The two lowest Pᵉ levels of three bosons on a centre of charge 18, by Lehmann's method

Three identical spinless bosons of unit mass and charge −1 move around a fixed charge Z = 18. In the continuum and in atomic units, H = Σᵢ(pᵢ²/2 − 18/rᵢ) + Σᵢ<ⱼ 1/rᵢⱼ. The sector Pᵉ has L = 1 and even parity, with multiplets at E₁ ≤ E₂ ≤ …. Enclose E₁ and E₂.

Bounds and ranges are rounded outwards (lower ends down, upper ends up), with c and η rounded up. Gaps and the last table's ranges come from the printed numbers.

For a large nuclear charge Z, first-order perturbation theory gives:
order as Z → ∞ | configuration | energy | at Z = 18
1 | 1s2p3p | −(49/72)Z² + 0.4544Z | −212.32
2 | 1s2p4p | −(21/32)Z² + 0.3744Z | −205.89
3 | 1s2p5p | −(129/200)Z² + 0.3347Z | −202.96

Lehmann's method needs a proved count of the Pᵉ levels below some ρ. Bazley's inequality 1/r₁₂ ≥ P(P r₁₂ P)⁻¹P gives solvable Hamiltonians below H, where P projects on pairs from a set of hydrogenic and compact Slater-type orbitals. All omitted orbitals of each l are lowered to the first of them (marked ≥) and feel no repulsion, so the lowest state that uses one is infinitely degenerate, and caps every bound.
orbitals | states | cap (core + omitted orbitals) | E₁ ≥ | E₂ ≥ | E₃ ≥
no repulsion | – | – | −220.5 | −212.625 | −208.98
1s, 2p–5p | 6 | P° + ≥6p at −203.234 | −213.767 | −207.133 | −204.129
1s, 2p–5p + 5 compact | 81 | P° + ≥6p at −202.641 | −212.913 | −206.387 | −203.459
1s, 2p–6p + 14 compact | 615 | P° + ≥7p at −201.371 | −212.763 | −206.251 | −203.290
1s, 2p–8p + 25 compact | 2823 | P° + ≥9p at −200.034 | −212.714 | −206.212 | −203.242

From above, 450 Gaussians exp(−Σ aᵢⱼ rᵢ·rⱼ) times one component of u × v, with u and v linear in the rᵢ, projected on Pᵉ, give E₁ ≤ −212.641727 and E₂ ≤ −206.14348. E₁ and E₂ are at least 6.4 apart; E₂ and E₃ are at least 2.9 apart. So exactly two levels lie below ρ = −203.242.

If (H − x)(H − ρ)/(H + c) is negative on a j-dimensional trial space, with H + c > 0, at least j levels lie between x and ρ. For normalized Ritz vectors ψᵢ with values Uᵢ, the inverse is needed only on Rᵢ = (H − Uᵢ)ψᵢ, and only from above (Goerisch). Split H into kinetic and potential energy, T + V. In this sector H ≥ −212.714, so a dilation gives 0.83T + V ≥ −212.714/0.83. Hence H + c ≥ 0.17(T + 40) for c = 263.1 ≥ 0.17 × 40 + 212.714/0.83. Heat kernels then give a matrix η ≥ ⟨Rᵢ,(T + 40)⁻¹Rⱼ⟩. As (ρ + c)/0.17 ≤ 353, level i loses about 353ηᵢᵢ/(ρ − Uᵢ) while that is well below the spacings. Otherwise a higher vector's loss can drag down the levels beneath it. The proved bounds solve the whole 2×2 problem, in ball arithmetic.
10 Gaussians (0.9 s):
  U₁ = −211.797, ‖R₁‖² = 14200, η₁₁ = 0.727, proved E₁ ≥ −247.7
  U₂ = −205.138, ‖R₂‖² = 14400, η₂₂ = 0.855, proved E₂ ≥ −230.7
30 Gaussians (4.0 s):
  U₁ = −212.611, ‖R₁‖² = 3660, loss ≈ 353 × 0.0255/9.37 = 0.96, proved E₁ ≥ −213.555
  U₂ = −206.105, ‖R₂‖² = 3810, loss ≈ 353 × 0.0325/2.86 = 4.0, proved E₂ ≥ −209.83
80 Gaussians (11 s):
  U₁ = −212.6406, ‖R₁‖² = 1230, loss ≈ 353 × 0.00106/9.40 = 0.040, proved E₁ ≥ −212.6803
  U₂ = −206.141, ‖R₂‖² = 1260, loss ≈ 353 × 0.00180/2.90 = 0.22, proved E₂ ≥ −206.359
200 Gaussians (41 s):
  U₁ = −212.64168, ‖R₁‖² = 242, loss ≈ 353 × 6.68×10⁻⁵/9.40 = 0.0025, proved E₁ ≥ −212.64420
  U₂ = −206.1434, ‖R₂‖² = 316, loss ≈ 353 × 8.97×10⁻⁵/2.90 = 0.011, proved E₂ ≥ −206.1544
450 Gaussians (150 s):
  U₁ = −212.641727, ‖R₁‖² = 87.6, loss ≈ 353 × 2.33×10⁻⁵/9.40 = 8.7×10⁻⁴, proved E₁ ≥ −212.642598
  U₂ = −206.14348, ‖R₂‖² = 108, loss ≈ 353 × 3.64×10⁻⁵/2.90 = 0.0044, proved E₂ ≥ −206.14789

Lower bounds with 450 Gaussians, and gaps relative to binding energies of about 14.7 and 8.17:
method | E₁ | E₂
comparison Hamiltonian | −212.714 (0.49%) | −206.212 (0.84%)
Lehmann without the weight 1/(H + c) | −243.4 (209%) | −222.0 (194%)
one vector, ρ = the next comparison level | −212.64294 (0.0083%) | −206.14789 (0.054%)
one vector, ρ = the bound just proved for the level above | −212.64293 (0.0082%) | −206.14789 (0.054%)
both vectors together | −212.642598 (0.0059%) | −206.14789 (0.054%)
For E₁, moving ρ from −206.212 to −203.242 by including the higher vector narrows the gap by a factor of 1.4.

A core with L = 0 and even parity can't couple with a free boson to Pᵉ. The Pᵉ continuum starts at the lowest P° level of two bosons, which a separate calculation puts in [−197.97806, −197.97791]. The best enclosures follow, with each binding energy also written as 128/ν². The last two columns are the trial states', and uncertified.
i | Eᵢ | Eᵢ − E₁ | binding | ν | ⟨Σrᵢ⟩ | repulsion
1 | [−212.642598, −212.641727] | 0 | [14.6636, 14.6647] | [2.95439, 2.95451] | 1.14 | 7.540
2 | [−206.14789, −206.14348] | [6.4938, 6.4992] | [8.1654, 8.1700] | [3.9581, 3.9593] | 1.79 | 6.225